Weighted clusters for the spin-1 bilinear-biquadratic model on the triangle-decorated dice lattice, J = (1, 1, 1), b = 0.5

Spins 1 sit on the infinite dice lattice with an extra site joined to both ends of every bond. Its 2D cell has nine sites (A, B1, B2, C1 to C6), and B1(1,0) is B1 shifted by (1,0) cells. Each cell's 18 bonds form three symmetry classes:
class 1, J₁ = 1: A–B1, A–B1(1,0), A–B1(0,1), A–B2, A–B2(−1,0), A–B2(0,−1) (original bonds, making a connected net)
class 2, J₂ = 1: B1–C1, B1–C3(0,−1), B1–C4, B2–C2, B2–C5, B2–C6(0,1) (making three-arm stars)
class 3, J₃ = 1: A–C1(1,0), A–C2, A–C3, A–C4, A–C5(−1,0), A–C6 (making six-arm stars)
H = Σ J [Sᵢ·Sⱼ + b (Sᵢ·Sⱼ)²] counts each bond once, with b = 0.5 and ħ = 1. Bound the ground-state energy per site, e.

Bounds are rounded outwards (lower ones down, upper ones up). Gaps and percentages come from the printed numbers.

Let c₁, c₂, c₃ be the means of ⟨S·S⟩ over each class and q₁, q₂, q₃ those of ⟨(S·S)²⟩ over each class. Then e = (2/3)c₁ + (2/3)c₂ + (2/3)c₃ + (1/3)q₁ + (1/3)q₂ + (1/3)q₃. One bond has S·S = −2, −1, 1 at total spin 0, 1, 2, with levels 0, −0.5, 1.5. Term by term, e ≥ −2 × 0.5 = −1.0000.

Any state bounds e from above. These repeat a unit along the given cell vectors, perhaps with commuting or disjoint gates on top, so that interval arithmetic can evaluate them on the infinite lattice.
optimized unit | repeated by | e ≤
nine unentangled spins | (1,0) (0,1) | 0.5295
two 10-site, one 4-site and three 1-site clusters | (1,1) (1,−2) | 0.3420
one 9-site cluster joined by three 3-site gates | (1,0) (0,1) | 0.2628

For Anderson's cluster bound, spread one cell's total couplings, 6 for c₁, 6 for c₂, 6 for c₃, 3 for q₁, 3 for q₂ and 3 for q₃, over the matching terms in a cluster, to make an operator W. Averaged over its symmetry copies, ⟨W⟩ = 9e in the ground state, so e ≥ λ/9 for its lowest eigenvalue λ. The weights can be tuned, and other terms added with weights that cancel over equivalent places, since neither changes that average. These are six of 37 clusters tried with tuned weights, each the best trade-off of bound and simplicity in its size range, except V, picked as a weaker contrast:
I, C1 with its two neighbours and one further site: C1, A(−1,0), B1, B2(−2,0)
II, A with four of its twelve neighbours: A, C4, B1, C2, B2
III, B1 with its six neighbours: B1, C1, C4, C3(0,−1), A, A(−1,0), A(0,−1)
IV, B1 with its six neighbours and one further site: B1, C4, A, C1, C3(0,−1), A(−1,0), A(0,−1), C2
V, a class-1 square with four of its 24 neighbours: A, B1, A(−1,0), B2(−1,0), C1, C4, C2(−1,0), C5(−1,0)
VI, B1 with its six neighbours and three further sites: B1, C1, C4, C3(0,−1), A, A(−1,0), A(0,−1), C2, C6(0,−1), C5(−2,0)

The table has certified lower bounds on e, with the number of free weights in brackets. The gap is from a row's best bound to the best trial state's energy, relative to 1.0705, that state's depth below the infinite-temperature energy 4/3.
cluster | sites | bonds by class | equal weights | tuned weights | added pair terms | added four-site terms | gap | seconds
I | 4 | 2+1+1 | −0.7094 | −0.6267 (2) | none free | none free | 83% | 0.1
II | 5 | 2+2+2 | −0.4503 | none free | none free | none free | 67% | <0.1
III | 7 | 3+3+3 | −0.2870 | none free | none free | none free | 51% | <0.1
IV | 8 | 3+3+4 | −0.2319 | −0.1306 (8) | −0.1258 (16) | −0.1196 (51) | 36% | 5
V | 8 | 4+4+4 | −0.1815 | none free | none free | none free | 42% | 0.1
VI | 10 | 3+3+6 | −0.1419 | −0.1056 (2) | none free | not run | 34% | 18
On VI, tuned weights close 9.0% of the gap from −0.1419 and added pair terms none.

Number the sites of VI from 1 to 10. Each row's terms share its weight evenly.
for | terms | equal weight | mean in a ground state of that W | tuned weight
c₁ | 1–5, 1–6, 1–7 | 6 | −0.552 | 6
c₂ | 1–2, 1–3, 1–4 | 6 | −0.655 | 6
c₃ | 2–6, 3–5, 4–7 | 3 | −1.005 | 2.1
c₃ | 5–8, 6–10, 7–9 | 3 | −0.933 | 3.9
q₁ | 1–5, 1–6, 1–7 | 3 | 1.349 | 3
q₂ | 1–2, 1–3, 1–4 | 3 | 1.306 | 3
q₃ | 2–6, 3–5, 4–7 | 1.5 | 1.087 | 0
q₃ | 5–8, 6–10, 7–9 | 1.5 | 1.459 | 3
Equal weights let q₃ be 1.087 on 2–6 but 1.459 on the equivalent 5–8. Tuning gives these two terms the weights 0 and 1.0, and both means become 1.219 in a mixture of the tuned W's lowest states. For total Sᶻ = 0, 1, 2, 3, 4, W's lowest levels are −0.9505, −0.9505, −0.8004, −0.6959, −0.6249, and no other sector goes below the least of them. With these rounded weights, interval Cholesky factorization proves W ≥ −0.9506, so e ≥ −0.1057. The table's −0.1056 comes from a separate certificate, with the weights tuned to seven decimals.

The best lower bound is the table's entry for VI with tuned weights, whose certificate isn't printed. So −0.1056 ≤ e ≤ 0.2628, which is 0.2667 to 0.6351 below the unentangled state's 0.5295.
uncertified mean | optimum of cluster VI | best trial state | difference × coefficient in e
c₁ | −0.4313 | −0.4645 | −0.0221
c₂ | −0.7074 | −0.6715 | 0.0239
c₃ | −0.9347 | −0.6282 | 0.2043
q₁ | 1.2983 | 1.4780 | 0.0599
q₂ | 1.3124 | 1.3684 | 0.0187
q₃ | 1.2193 | 1.4702 | 0.0836
The last column adds up to 0.3683, which differs from cluster VI's gap of 0.3684 owing to rounding.

Retuning cluster IV, without added terms, at other values of b gives these bounds, beside some of its uncertified means:
b | e ≥ | q₁ | q₂ | q₃
−0.1 | −1.8474 | 1.40 | 1.56 | 2.31
0.1 | −1.2164 | 1.37 | 1.47 | 1.56
0.3 | −0.6531 | 1.32 | 1.41 | 1.32
0.7 | 0.3610 | 1.26 | 1.23 | 1.11
0.9 | 0.8312 | 1.23 | 1.17 | 1.06
1.3 | 1.7201 | 1.16 | 1.07 | 1.02
Used as a trial state at another b, the original ground state has energy e + ((2/3)q₁ + (2/3)q₂ + (2/3)q₃)(b − 0.5), which can't be below that row's bound. Since e ≤ 0.2628, b = −0.1 gives (2/3)q₁ + (2/3)q₂ + (2/3)q₃ ≤ (−1.8474 − 0.2628)/(−0.6) ≤ 3.517.